Ground state of 28 particles with the inverse-cube repulsion 1/r³ on a spherical cap

28 identical classical particles lie on the part z ≥ −1/2 of the sphere ρ² + z² = 1 (ρ is the distance from the z axis). Each of the 378 pairs adds v = 1/r³, with r the straight-line distance. Enclose the lowest energy E₀ over all configurations.

Bounds are rounded outwards (lower ones down, upper ones up). Gaps come from the printed bounds.

The tangent in r² at r = 1.44 gives v ≥ 0.83724 − 0.24226r² (rounded outwards). All points lie in a ball of squared radius 1, so Σ_pairs r² ≤ 784, and E₀ ≥ 126. A regular 28-gon at ρ = 1 has the distances 0.224, 0.445, 0.661, 0.868, 1.064, 1.247, 1.414, 1.564, 1.693, 1.802, 1.888, 1.95, 1.987, 2. Unrounded, they give v = 89.1, 11.3, 3.47, 1.53, 0.830, 0.516, 0.354, 0.262, 0.206, 0.171, 0.149, 0.135, 0.127, 0.125, so E₀ ≤ 3030.

The best of 600 numerical descents (point group Cs), with its particles grouped by place on the meridian, and with distances and energies from the unrounded positions:
particles | ρ | z | azimuths φ (°) | nearest r | Σv within
3 | 0.36 to 0.37 | 0.931 | 39 157 280 | 0.59 to 0.62 | 11.951
7 | 0.76 to 0.83 | 0.56 to 0.65 | 39 92 141 194 244 297 346 | 0.58 to 0.64 | 26.441
9 | 0.99 to 1 | 0.003 to 0.1 | 0 39 77 117 161 200 238 277 320 | 0.58 to 0.64 | 35.650
9 | 0.866 | −0.5 | 18 60 99 139 179 219 259 299 339 | 0.58 to 0.59 | 54.359
Pairs between rows add 42.866 (1 with 2), 12.218 (1 with 3), 5.625 (1 with 4), 70.524 (2 with 3), 20.525 (2 with 4), 84.452 (3 with 4). The total, verified and rounded up, gives E₀ ≤ 364.62.

Let K(x, x′) = Σ_m K_m(s, s′) cos m(φ − φ′), s being the place on the meridian. If each K_m is a positive semidefinite form in a few functions of s, then Σ_ij K, with i = j included, is a sum of squares. Subtracting it and sharing the one-body terms among the pairs gives E₀ ≥ 378 min [v − 2K(x, x′) + W(x) + W(x′)] with W = −K(x, x)/27. With functions adapted to the trial configuration above, a semidefinite program picks K at sampled positions, and the minimum is then bounded rigorously on small cells that cover all positions. Its dual, the relaxed optimum, is a pair distribution that no configuration need have. The table gives its (uncertified) particle count and mean z in zones cut midway between the rows above. Gaps are relative to 28a|v′(a)| = 376, with a = 0.607 the median nearest distance.
functions for m = 0, 1, … | relaxed optimum | lower bound | gap | seconds
4 3 2 1 | 1.18 at 0.98, 11.87 at 0.53, 0.5 at −0.04, 14.45 at −0.48 | 232 | 35% | 6.3
5 4 3 3 2 1 | 3.16 at 0.91, 7.75 at 0.5, 5.94 at 0.13, 11.15 at −0.49 | 304.0 | 16% | 6.8
7 6 5 5 4 3 3 1 1 | 1.53 at 0.95, 6.91 at 0.68, 9.77 at 0.14, 9.79 at −0.5 | 352.7 | 3.2% | 8.4
10 9 8 7 7 6 5 5 4 3 2 1 1 | 2.91 at 0.93, 7.36 at 0.59, 8.94 at 0.06, 8.79 at −0.5 | 361.65 | 0.79% | 14
12 11 10 9 9 8 7 7 6 5 5 4 3 2 1 | 2.94 at 0.93, 7.44 at 0.59, 8.86 at 0.06, 8.76 at −0.5 | 362.18 | 0.65% | 30

A harmonic costs nothing on a thin ring where its own sum vanishes. On the trial's first row of 9, the unrounded angles give Σ_ij cos m(φ − φ′) = 0.0004, 0.08, 0.02, 0.04, 0.06, 0.05, 0.85, 0.02, 77.19, 0.05, 2.7, 0.26, 0.31, 0.48 for m = 1 to 14. Of the best kernel's gap of 2.44 (with shares from unrounded values), 29% is the trial's Σ_ij K, led by m = 9 (6%), m = 0 (5%), m = 7 (5%) and m = 2 (4%). Passing from sampled positions to whole cells loses 25%, and the rest is pairs above the minimum.

The number n of particles with z > cos(19π/48) ≈ 0.321 is 10 in the trial and 10.38 in the best kernel's relaxed optimum. Once n is fixed, pairs with two, one or no particles there can have separate minima. For n = 10 a new kernel gives 45 × 0.93663 + 180 × 0.95657 + 153 × 0.96675 ≥ 362.24. One more kernel is made for n = 0 to 9 together and one for n = 11 to 28 together (81 s in all), and each n takes the best bound from any kernel, the earlier ones included:
n | E, at least
0 to 7 | 365.58
8 | 364.33
9 | 363.08
10 | 362.24
11 | 362.47
12 | 363.18
13 | 363.91
14 to 28 | 364.64
Bounds above 364.62 rule out all but n = 8 to 13 for a ground state. In all, 362.24 ≤ E₀ ≤ 364.62, a gap of 0.63% against the tangent's 63%.